Density-matrix bounds for disulfur monoxide (SSO) as the S1–O bond stretches, (6e, 6o)

The model geometry is Cs, with these bond lengths in Å: S1–O 1.47; S1–S2 1.90. Angle: S2–S1–O 118°. From there S1–O is set to r = 1.47, 1.8, 2.1, 2.5, 2.9 and 3.7 Å, the pieces moving rigidly. At each point H is the Coulomb Hamiltonian of 6 electrons in the 6 natural orbitals of a ¹A′ CASSCF/def2-SVP solution, with 17 inner orbitals (14 a′, 3 a″) kept full. This finite model is defined by its integrals in double precision, and its lower bounds say nothing about the continuum.

Orbitals at 1.47 Å (Cs labels; main atomic weights):
1 (a′): σ(S1–S2); S2 3p 44%, S1 3p 38%
2 (a′): σ(S1–O); O 2p 62%, S1 3p 22%
3 (a″): mixed π; O 2p 68%, S2 3p 20%
4 (a″): π*(S1–O, S1–S2); S1 3p 41%, O 2p 28%
5 (a′): σ*(S1–O, S1–S2); S1 3p 32%, O 2p 21%, S2 3p 16%
6 (a′): σ*(S1–S2); S1 3p 30%, S2 3p 28%, non-valence 29%

E(r) is H's lowest singlet eigenvalue, in millihartree (mEh) from −869.518 hartree. The correlation energy will mean its depth below the restricted Hartree–Fock solution of H that is reached from Φ, the closed-shell determinant of these orbitals with most weight in that state. How do the lower bounds hold up along this path, and do MP2 or coupled cluster fall below them?

Energy bounds are rounded outwards (lower ones down, upper ones up), and MP2, CCSD and CCSD(T) energies towards E. The bounds' gaps, and the percentages that follow, come from the printed numbers.

⟨H⟩ is linear in the one- and two-electron density matrices (the moments), so its minimum under conditions that every state obeys is a lower bound, here certified in interval arithmetic. The minimizing moments are called the optimum. With annihilators a, occupations n = a†a and their total N, ⟨B†B⟩ ≥ 0 for any linear combination B of monomials aa (D), a†a† (Q) or a†a (G). For aaa (T1) or a†aa (T2), the three-electron terms cancel in ⟨B†B + BB†⟩ ≥ 0. The moments are spin-invariant, and obey the sum rules ⟨X(N − 6)⟩ = ⟨XS_z⟩ = 0 for X = 1 or a†a.

Full CI gives the trial state Ψ (¹A′), which is numerically exact, so the gaps below are the lower bounds' own slack.
r | natural occupations | weight of Φ | correlation energy | E ≤
1.47 Å | 1.98 1.97 1.92 0.08 0.03 0.01 | 0.94 | 89.1 | −90.013
1.8 Å | 1.98 1.92 1.70 0.30 0.08 0.02 | 0.81 | 150 | −51.951
2.1 Å | 1.98 1.79 1.40 0.60 0.22 0.02 | 0.62 | 186 | −15.840
2.5 Å | 1.98 1.45 1.14 0.86 0.55 0.02 | 0.38 | 184 | −1.000
2.9 Å | 1.98 1.22 1.05 0.95 0.78 0.02 | 0.27 | 180 | 0.590
3.7 Å | 1.98 1.05 1.01 0.99 0.95 0.02 | 0.20 | 182 | 0.859

Lower bounds, with each gap as a share of the correlation energy:
r | DQ | DQG | DQG+T1 | DQG+T1+T2
1.47 Å | −306 (242%) | −93.84 (4.3%) | −92.003 (2.2%) | −90.343 (0.37%)
1.8 Å | −449 (265%) | −60.95 (6.0%) | −56.28 (2.9%) | −53.107 (0.77%)
2.1 Å | −567 (296%) | −24.94 (4.9%) | −19.34 (1.9%) | −17.151 (0.70%)
2.5 Å | −676 (367%) | −6.18 (2.8%) | −2.117 (0.61%) | −1.499 (0.27%)
2.9 Å | −729 (405%) | −1.304 (1.1%) | 0.407 (0.10%) | 0.491 (0.055%)
3.7 Å | −784 (431%) | 0.627 (0.13%) | 0.849 (0.0055%) | 0.855 (0.0022%)
mean seconds | 0.05 | 0.08 | 0.1 | 0.7

Next is the DQG optimum, uncertified. An eigenvalue is the least value of a condition's mean square over B with coefficients of norm 1 (– if above −10⁻⁵).
r | DQG gap | largest difference from Ψ's occupations | T1 eigenvalue | T2 eigenvalue | gap closed by T1
1.47 Å | 3.827 | 0.0070 | −0.0045 | −0.0076 | 48%
1.8 Å | 8.999 | 0.014 | −0.015 | −0.029 | 52%
2.1 Å | 9.10 | 0.081 | −0.024 | −0.045 | 62%
2.5 Å | 5.18 | 0.039 | −0.054 | −0.085 | 78%
2.9 Å | 1.894 | 0.045 | −0.062 | −0.10 | 90%
3.7 Å | 0.232 | 0.014 | −0.052 | −0.088 | 96%

At 1.47 Å, Ψ has the leading weights |222000⟩ 0.937, |220200⟩ 0.031, |211110⟩ 0.015 (digits are occupations of that point's natural orbitals, in order). The DQG optimum violates T2, for example on orbitals 3 [mixed π], 4 [π*(S1–O, S1–S2)] and 5 [σ*(S1–O, S1–S2)]. Take B₁ = a†₅↓a₄↓a₃↑ and B₂ = a†₅↓a₄↑a₃↓ (braces are anticommutators).
rounded mean of | Ψ | DQG
{B₁†, B₁} = n₃↑n₄↓(1−n₅↓) + (1−n₃↑)(1−n₄↓)n₅↓ = n₅↓ + n₃↑n₄↓ − n₃↑n₅↓ − n₄↓n₅↓ | 0.0100 | 0.0090
{B₂†, B₂} = n₃↓n₄↑(1−n₅↓) + (1−n₃↓)(1−n₄↑)n₅↓ | 0.0059 | 0.0038
{B₁†, B₂} = [(1−n₅↓) + n₅↓]a†₃↑a†₄↓a₄↑a₃↓ = a†₃↑a†₄↓a₄↑a₃↓ | −0.0072 | −0.0070
In the last column the cross term's size exceeds the Cauchy–Schwarz limit √(0.0090×0.0038) = 0.0058. For B = B₁ + 2B₂, ⟨B†B + BB†⟩ = 0.0090 + 4×0.0038 − 4×0.0070 = −0.0038, against 0.0048 in Ψ. Alone, this 2×2 block gives E ≥ −93.78, closing 1.6% of the gap.

That optimum also violates T1, for example on orbitals 2 [σ(S1–O)], 3 [mixed π] and 4 [π*(S1–O, S1–S2)]. Take B₁ = a₄↓a₃↑a₂↑ and B₂ = a₄↑a₃↑a₂↓.
rounded mean of | Ψ | DQG
{B₁†, B₁} = n₂↑n₃↑n₄↓ + (1−n₂↑)(1−n₃↑)(1−n₄↓) = 1 − n₂↑ − n₃↑ − n₄↓ + n₂↑n₃↑ + n₂↑n₄↓ + n₃↑n₄↓ | 0.0055 | 0.0038
{B₂†, B₂} = n₂↓n₃↑n₄↑ + (1−n₂↓)(1−n₃↑)(1−n₄↑) | 0.0008 | −0.0001
{B₁†, B₂} = [n₃↑ + (1−n₃↑)]a†₂↑a†₄↓a₄↑a₂↓ = a†₂↑a†₄↓a₄↑a₂↓ | 0.0018 | 0.0024
The last column's −0.0001 for B₂ is already impossible, and the cross term makes it worse. For B = B₁ − 2B₂, ⟨B†B + BB†⟩ = 0.0038 − 4×0.0001 − 4×0.0024 = −0.0062, against 0.0015 in Ψ. Alone, this 2×2 block gives E ≥ −93.80, closing 1.0% of the gap.

At 2.1 Å, where the DQG gap is largest in mEh, Ψ has the leading weights |222000⟩ 0.622, |220200⟩ 0.240, |202020⟩ 0.048. The DQG optimum violates T1, for example on orbitals 2 [σ(S1–O)], 3 [mixed π], 4 [π*(S1–O, S1–S2)] and 5 [σ*(S1–O)]. Take B₁ = a₅↑a₃↓a₃↑ and B₂ = a₄↑a₃↓a₂↑.
rounded mean of | Ψ | DQG
{B₁†, B₁} = n₃↑n₃↓n₅↑ + (1−n₃↑)(1−n₃↓)(1−n₅↑) = 1 − n₃↑ − n₃↓ − n₅↑ + n₃↑n₃↓ + n₃↑n₅↑ + n₃↓n₅↑ | 0.292 | 0.283
{B₂†, B₂} = n₂↑n₃↓n₄↑ + (1−n₂↑)(1−n₃↓)(1−n₄↑) | 0.020 | 0.016
{B₁†, B₂} = [n₃↓ + (1−n₃↓)]a†₃↑a†₅↑a₄↑a₂↑ = a†₃↑a†₅↑a₄↑a₂↑ | −0.071 | −0.091
In the last column the cross term's size exceeds the Cauchy–Schwarz limit √(0.283×0.016) = 0.067. For B = B₁ + 3B₂, ⟨B†B + BB†⟩ = 0.283 + 9×0.016 − 6×0.091 = −0.119, against 0.046 in Ψ. Alone, this 2×2 block gives E ≥ −24.19, closing 8.2% of the gap.

That optimum also violates T2, for example on orbitals 2 [σ(S1–O)], 3 [mixed π], 4 [π*(S1–O, S1–S2)] and 5 [σ*(S1–O)]. Take B₁ = a†₅↓a₄↑a₂↓ and B₂ = a†₄↓a₄↑a₃↓.
rounded mean of | Ψ | DQG
{B₁†, B₁} = n₂↓n₄↑(1−n₅↓) + (1−n₂↓)(1−n₄↑)n₅↓ = n₅↓ + n₂↓n₄↑ − n₂↓n₅↓ − n₄↑n₅↓ | 0.292 | 0.279
{B₂†, B₂} = n₃↓n₄↑(1−n₄↓) + (1−n₃↓)(1−n₄↑)n₄↓ | 0.021 | 0.014
{B₁†, B₂} = −[n₄↑ + (1−n₄↑)]a†₂↓a†₄↓a₅↓a₃↓ = −a†₂↓a†₄↓a₅↓a₃↓ | 0.071 | 0.091
In the last column the cross term's size exceeds the Cauchy–Schwarz limit √(0.279×0.014) = 0.062. For B = B₁ − 3B₂, ⟨B†B + BB†⟩ = 0.279 + 9×0.014 − 6×0.091 = −0.141, against 0.055 in Ψ. Alone, this 2×2 block gives E ≥ −24.30, closing 7.0% of the gap.

At 3.7 Å, Ψ has the leading weights |211110⟩ 0.246, |222000⟩ 0.202, |220200⟩ 0.198. The DQG optimum violates T2, for example on orbitals 2 [σ(S1–O)], 3 [mixed π], 4 [π*(S1–O, S1–S2)] and 5 [σ*(S1–O)]. Take B₁ = a†₄↓a₅↑a₃↑ and B₂ = a†₅↓a₅↑a₂↑.
rounded mean of | Ψ | DQG
{B₁†, B₁} = n₃↑(1−n₄↓)n₅↑ + (1−n₃↑)n₄↓(1−n₅↑) = n₄↓ − n₃↑n₄↓ + n₃↑n₅↑ − n₄↓n₅↑ | 0.375 | 0.491
{B₂†, B₂} = n₂↑n₅↑(1−n₅↓) + (1−n₂↑)(1−n₅↑)n₅↓ | 0.165 | 0.036
{B₁†, B₂} = −[n₅↑ + (1−n₅↑)]a†₃↑a†₅↓a₄↓a₂↑ = −a†₃↑a†₅↓a₄↓a₂↑ | −0.249 | −0.190
For B = B₁ + 2B₂, the last column gives ⟨B†B + BB†⟩ = 0.491 + 4×0.036 − 4×0.190 = −0.125, against 0.039 in Ψ. Alone, this 2×2 block, the better of two tried, gives E ≥ 0.654, closing 12% of the gap.

MP2, CCSD (iterated from the CISD amplitudes) and CCSD(T) are floating-point values for the same H, on the restricted Hartree–Fock solution that Φ relaxes to. A value below a lower bound is marked with the first rung that shows it. A – means that the method was not run, the reference being too poor, or did not converge. Unmarked values lie above E.
r | HOMO–LUMO gap (hartree) | MP2 | CCSD | CCSD(T)
1.47 Å | 0.63 | −75.3 | −88.96 | −89.49
1.8 Å | 0.35 | −15.5 | −44.1 | −54.0 < DQG+T1+T2
2.1 Å | 0.29 | 140.4 | 8.3 | −182.7 < DQG
2.5 Å | 0.27 | 172.4 | – | –
2.9 Å | 0.28 | 171.3 | – | –
3.7 Å | 0.28 | 173.5 | – | –
CCSD(T) is below this H's exact energy at 1.8 Å and 2.1 Å, at 2.1 Å by at least −17.151 − (−182.7) = 165.549 mEh (89% of the correlation energy).

One point's lower bound and another's upper bound enclose E(3.7 Å) − E(1.47 Å), which the trial energies put at 90.872.
conditions | at least | at most | width over that
DQG | 0.627 − (−90.013) = 90.64 | 0.859 − (−93.84) = 94.699 | 4.5%
DQG+T1 | 0.849 − (−90.013) = 90.862 | 0.859 − (−92.003) = 92.862 | 2.2%
DQG+T1+T2 | 0.855 − (−90.013) = 90.868 | 0.859 − (−90.343) = 91.202 | 0.37%
DQG proves that 1.47 Å is the lowest of these points in this orbital space, whereas DQ cannot rule out 1.8 Å, 2.1 Å, 2.5 Å, 2.9 Å or 3.7 Å.